Testing a bound from the variance for a sextic double well

(a) A particle on the line has H = −d²/dx² + V with V = x⁶ − 4x⁴ − x²/2 − 4x (ħ²/2m = 1). E₀ is its lowest energy. The state ψ = φ = e^(−3x²/2) has mean energy η and variance σ². Let C = η − σ²/6, which is Temple's formula with the gap above φ in the harmonic problem whose lowest state is φ. Prove or refute the claim E₀ ≥ C.
(b) A particle on the line has H = −d²/dx² + V with V = 2x⁶ − 4x⁴ − x²/2 − 4x (ħ²/2m = 1). The state ψ = φ = e^(−x²) has mean energy η and variance σ². Let C = η − σ²/4, which is Temple's formula with the gap above φ in the harmonic problem whose lowest state is φ. The rest is as in (a).

Bounds are rounded outwards (lower ones down, upper ones up), energy variances are rounded up, and in the proof C is rounded towards E₀. Percentages come from the rounded numbers as printed.

(a) For ψ = φ = e^(−3x²/2), (H − 1)ψ = (x⁶ − 4x⁴ − 19x²/2 − 4x + 2)φ. Averaging over the normalized φ², x is Gaussian with mean 0 and variance 1/6, so ⟨x⟩ = 0, ⟨x²⟩ = 1/6, ⟨x³⟩ = 0, ⟨x⁴⟩ = 1/12, ⟨x⁵⟩ = 0, ⟨x⁶⟩ = 5/72, ⟨x⁷⟩ = 0, ⟨x⁸⟩ = 35/432, ⟨x¹⁰⟩ = 35/288 and ⟨x¹²⟩ = 385/1728. Then
  (ψ, (H − 1)ψ) = ⟨x⁶ − 4x⁴ − 19x²/2 − 4x + 2⟩ = 5/72 − 1/3 − 19/12 + 2 = 11/72
  ‖(H − 1)ψ‖² = ⟨x¹² − 8x¹⁰ − 3x⁸ − 8x⁷ + 80x⁶ + 32x⁵ + 297x⁴/4 + 76x³ − 22x² − 16x + 4⟩ = 385/1728 − 35/36 − 35/144 + 50/9 + 99/16 − 11/3 + 4 = 19153/1728
so η = 1 + 11/72 = 83/72 and σ² = 19153/1728 − (11/72)² < 11.1. Exactly, σ² = 28669/2592, so C = 83/72 − (28669/2592)/6 > −0.70. Temple's inequality would need a proof that the rest of the spectrum lies above 83/72 + 6 = 515/72.

Take ψ = φ = e^(−3(x − 3/2)²), so that ψ′/φ = 9 − 6x. Averaging over the normalized φ², x is Gaussian with mean 3/2 and variance 1/12, so ⟨x⟩ = 3/2, ⟨x²⟩ = 7/3, ⟨x⁴⟩ = 149/24 and ⟨x⁶⟩ = 1327/72. Then
  kinetic = ⟨36x² − 108x + 81⟩ = 84 − 162 + 81 = 3
  potential = ⟨x⁶ − 4x⁴ − x²/2 − 4x⟩ = 1327/72 − 149/6 − 7/6 − 6 = −977/72
and E₀ ≤ 3 − 977/72 = −761/72 < −10.56. That is less than C, so the claim is false.

A valid lower bound. For real W(x), integrating ‖ψ′ + Wψ‖² by parts gives H = A†A + U, with A = d/dx + W and U = V + W′ − W². As A†A ≥ 0, E₀ ≥ inf U, and a number lies under U if the difference can be written with no negative term. With W = bx³ + ax, U = (1 − b²)x⁶ − (2ab + 4)x⁴ + (−a² + 3b − 1/2)x² − 4x + a, and inf U is largest near a = −2.45 and b = 1.00. For W = x³ − 5x/2,
  W′ = 3x² − 5/2 and W² = x⁶ − 5x⁴ + 25x²/4
  U = x⁴ − 15x²/4 − 4x − 5/2
  U + 239/20 = x⁴ − 15x²/4 − 4x + 189/20 = (x² − 5/2)² + (5/4)(x − 8/5)² ≥ 0
so E₀ ≥ −239/20 = −11.95.

So −11.95 ≤ E₀ ≤ −10.56, a gap of 21% of the zero-point energy (6.67). Numerically (uncertified) E₀ ≈ −10.848. On the same scale the lower bound misses it by 17%, and the upper by 4.3%. C ≈ −0.691 lies above the numerical E₀ by 152% of that scale. The next level is near −1.37, against η ≈ 1.15.

(b) For ψ = φ = e^(−x²), (H − 1)ψ = (2x⁶ − 4x⁴ − 9x²/2 − 4x + 1)φ. Averaging over the normalized φ², x is Gaussian with mean 0 and variance 1/4, so ⟨x⟩ = 0, ⟨x²⟩ = 1/4, ⟨x³⟩ = 0, ⟨x⁴⟩ = 3/16, ⟨x⁵⟩ = 0, ⟨x⁶⟩ = 15/64, ⟨x⁷⟩ = 0, ⟨x⁸⟩ = 105/256, ⟨x¹⁰⟩ = 945/1024 and ⟨x¹²⟩ = 10395/4096. Then
  (ψ, (H − 1)ψ) = ⟨2x⁶ − 4x⁴ − 9x²/2 − 4x + 1⟩ = 15/32 − 3/4 − 9/8 + 1 = −13/32
  ‖(H − 1)ψ‖² = ⟨4x¹² − 16x¹⁰ − 2x⁸ − 16x⁷ + 40x⁶ + 32x⁵ + 49x⁴/4 + 36x³ + 7x² − 8x + 1⟩ = 10395/1024 − 945/64 − 105/128 + 75/8 + 147/64 + 7/4 + 1 = 9203/1024
so η = 1 − 13/32 = 19/32 and σ² = 9203/1024 − (13/32)² = 4517/512. So C = 19/32 − (4517/512)/4 = −3301/2048 > −1.62. Temple's inequality would need a proof that the rest of the spectrum lies above 19/32 + 4 = 147/32.

Take ψ = φ = e^(−5(x − 1)²/2), so that ψ′/φ = 5 − 5x. Averaging over the normalized φ², x is Gaussian with mean 1 and variance 1/10, so ⟨x⟩ = 1, ⟨x²⟩ = 11/10, ⟨x⁴⟩ = 163/100 and ⟨x⁶⟩ = 593/200. Then
  kinetic = ⟨25x² − 50x + 25⟩ = 55/2 − 50 + 25 = 5/2
  potential = ⟨2x⁶ − 4x⁴ − x²/2 − 4x⟩ = 593/100 − 163/25 − 11/20 − 4 = −257/50
and E₀ ≤ 5/2 − 257/50 = −66/25 = −2.64. That is less than C, so the claim is false.

A valid lower bound. With W = bx³ + ax, U = (2 − b²)x⁶ − (2ab + 4)x⁴ + (−a² + 3b − 1/2)x² − 4x + a, and inf U is largest near a = −1.42 and b = 1.41. For W = 7x³/5 − 7x/5,
  W′ = 21x²/5 − 7/5 and W² = 49x⁶/25 − 98x⁴/25 + 49x²/25
  U = x⁶/25 − 2x⁴/25 + 87x²/50 − 4x − 7/5
  U + 19/5 = x⁶/25 − 2x⁴/25 + 87x²/50 − 4x + 12/5 = (5/3)(x − 6/5)² + (1/25)x²(x² − 1)² + x²/30 ≥ 0
so E₀ ≥ −19/5 = −3.8.

So −3.80 ≤ E₀ ≤ −2.64, a gap of 24% of the zero-point energy (4.93). Numerically (uncertified) E₀ ≈ −2.989. On the same scale the lower bound misses it by 16%, and the upper by 7.1%. C ≈ −1.612 lies above the numerical E₀ by 28% of that scale. The next level is near 2.27, against η ≈ 0.594.